Confining the equilibrium size of ¹A₁ in two electrons on three charges 3/4 (isosceles triangle with apex angle 150°)

Two electrons move in the continuum around fixed point charges: X(1) and X(3) are each a distance R from X(2), at an angle of 150°. In atomic units Ĥ = h₁ + h₂ + 1/r₁₂ + C/R, with h = −∇²/2 − (3/4)/r_X(1) − (3/4)/r_X(2) − (3/4)/r_X(3). Here C/R is the centres' exact repulsion, so C is 2·(9/16)/1 + (9/16)/1.932 ≈ 1.416. The point group is C2v, with X(1) at (0, 0.97, −0.09)R, X(2) at (0, 0, 0.17)R and X(3) at (0, −0.97, −0.09)R. E(R) is the lowest level in ¹A₁ (totally symmetric). Where is its minimum, with the shape held fixed?

Bounds are rounded outwards (lower ones down, upper ones up), C is rounded down in the bound for small R, and each chord's constant term comes from its rounded slope. Gaps and percentages come from the printed numbers, and the gaps are rounded up.

At each size, h is replaced by certified lower bounds on its levels, and 1/r₁₂ by the smaller (Q r₁₂ Q)⁻¹ on a set Q of orbital pairs. That is Bazley's lower bound on E, and it also gives a ρ below the next level. A normalized ψ of K correlated Gaussians gives the upper bound λ, with residual r = (Ĥ − λ)ψ. For a shift c that makes Ĥ + c positive, (Ĥ − E)(Ĥ − ρ)/(Ĥ + c) ≥ 0. This weighted form of Temple's inequality puts E within the gap μ(ρ + c)/(ρ − λ) of λ, for a certified μ ≥ ⟨r|(Ĥ + c)⁻¹|r⟩, rounded up far enough to cover the rounding of λ. An uncertified scan with a small basis locates the well and guides the choice of sizes. At R = 1.51, where ρ = −0.456 and c = 2.803:

K | λ | weighted gap
8 | −0.8732 | 0.00855·2.347/0.4172 ≤ 0.0481
16 | −0.87652 | 0.00156·2.347/0.42052 ≤ 0.00871
32 | −0.87707 | 0.000235·2.347/0.42107 ≤ 0.00131
64 | −0.877156 | 2.26×10⁻⁵·2.347/0.421156 ≤ 0.000126
128 | −0.8771640 | 2.29×10⁻⁶·2.347/0.4211640 ≤ 0.0000128
256 | −0.87716479 | 3.43×10⁻⁷·2.347/0.42116479 ≤ 0.00000192

The well's lowest upper bound is U = −0.87716479, at R = 1.51. Other sizes, each with its own c, can do with fewer Gaussians where they lie well above that:

R | Bazley | ρ | K | λ | weighted gap | best lower bound L | seconds
0.45 | 0.1445 | 0.963 | 8 | 0.1824 | 0.00831·5.016/0.7806 ≤ 0.0534 | 0.1445 | 7.1
1 | −0.8225 | −0.253 | 16 | −0.79898 | 0.00129·3.031/0.54598 ≤ 0.00717 | −0.80615 | 7.0
1.35 | −0.8896 | −0.413 | 64 | −0.872319 | 2.23×10⁻⁵·2.498/0.459319 ≤ 0.000122 | −0.872441 | 12
1.465 | −0.8933 | −0.446 | 128 | −0.8768093 | 2.28×10⁻⁶·2.388/0.4308093 ≤ 0.0000127 | −0.8768220 | 24
1.498 | −0.8924 | −0.452 | 256 | −0.87713527 | 3.46×10⁻⁷·2.363/0.42513527 ≤ 0.00000193 | −0.87713720 | 54
1.507 | −0.8925 | −0.455 | 256 | −0.87716165 | 3.23×10⁻⁷·2.346/0.42216165 ≤ 0.00000180 | −0.87716345 | 63
1.51 | −0.8927 | −0.456 | 256 | −0.87716479 | 3.43×10⁻⁷·2.347/0.42116479 ≤ 0.00000192 | −0.87716671 | 53
1.517 | −0.8925 | −0.457 | 256 | −0.87716136 | 3.18×10⁻⁷·2.35/0.42016136 ≤ 0.00000178 | −0.87716314 | 62
1.527 | −0.8921 | −0.458 | 256 | −0.87713089 | 3.38×10⁻⁷·2.335/0.41913089 ≤ 0.00000189 | −0.87713278 | 61
1.565 | −0.8913 | −0.466 | 128 | −0.8767558 | 2.27×10⁻⁶·2.31/0.4107558 ≤ 0.0000128 | −0.8767686 | 18
1.7 | −0.8862 | −0.485 | 64 | −0.872688 | 2.69×10⁻⁵·1.952/0.387688 ≤ 0.000136 | −0.872824 | 7.4
2.3 | −0.8392 | −0.523 | 32 | −0.83042 | 0.000329·1.652/0.30742 ≤ 0.00177 | −0.83219 | 5.9
5 | −0.6698 | −0.581 | 8 | −0.6634 | 0.0101·1.326/0.0824 ≤ 0.1626 | −0.6698 | 5.3
11 | −0.6018 | −0.593 | 8 | −0.5939 | 0.000419·1.409/0.0009 ≤ 0.6560 | −0.6018 | 4.6

Scaling lengths by R turns R²Ĥ into a kinetic energy plus R times a fixed potential, so R²E is concave and lies above its chords. Between sizes a and b, R²(E − U) is therefore at least its own chord less |U|(R − a)(b − R). Give each size with L > U the reach w = R√((L − U)/|U|), rounded down. By Cauchy–Schwarz, E stays above U between two sizes whose reaches add up to more than the step between them:

R | L − U | w | w + next w, against the step
0.45 | 1.02166479 | 0.485 | 0.769 > 0.55
1 | 0.07101479 | 0.284 | 0.383 > 0.35
1.35 | 0.00472379 | 0.099 | 0.1279 > 0.115
1.465 | 0.00034279 | 0.0289 | 0.0373 > 0.033
1.498 | 0.00002759 | 0.0084 | 0.01026 > 0.009
1.507 | 0.00000134 | 0.00186 | —
1.51 | −0.00000192 | no reach | —
1.517 | 0.00000165 | 0.00208 | 0.0113 > 0.01
1.527 | 0.00003201 | 0.00922 | 0.04242 > 0.038
1.565 | 0.00039619 | 0.0332 | 0.1522 > 0.135
1.7 | 0.00434079 | 0.119 | 0.639 > 0.6
2.3 | 0.04497479 | 0.52 | 2.95 > 2.7
5 | 0.20736479 | 2.43 | 8.59 > 6
11 | 0.27536479 | 6.16 | —

For small R, uniting the centres and dropping the electrons' repulsion (1s², charge 9/4) gives E ≥ −5.0625 + 1.4161/R, which is at least −0.35 up to R = 0.3. Its reach there is 0.232, and 0.717 > 0.15 joins it to R = 0.45. For large R, the lowest level of h is above −0.4188 at R = 11 and never falls on stretching (Lieb and Simon), so from there on E ≥ −0.8376 > U. Over all R, then, E is lowest between R = 1.507 and 1.517 (±0.33%). The chords there, rounded down to R²E ≥ 1.99978074 − 2.64887984R and 2.00752725 − 2.65400998R, keep E above −0.8771668 and −0.8771698, so that minimum is in [−0.8771698, −0.87716479]. The minimum is between 0.31466479 and 0.3146698 below separated centres with one 1s electron on a charge 3/4 and one 1s electron on another charge 3/4 (−9/32 − 9/32 = −0.5625), a depth known to ±0.00080%. Other ways of breaking up, or of changing shape, may lie lower. Bazley's bounds alone first exceed U at R = 1 and 2.3, going outwards.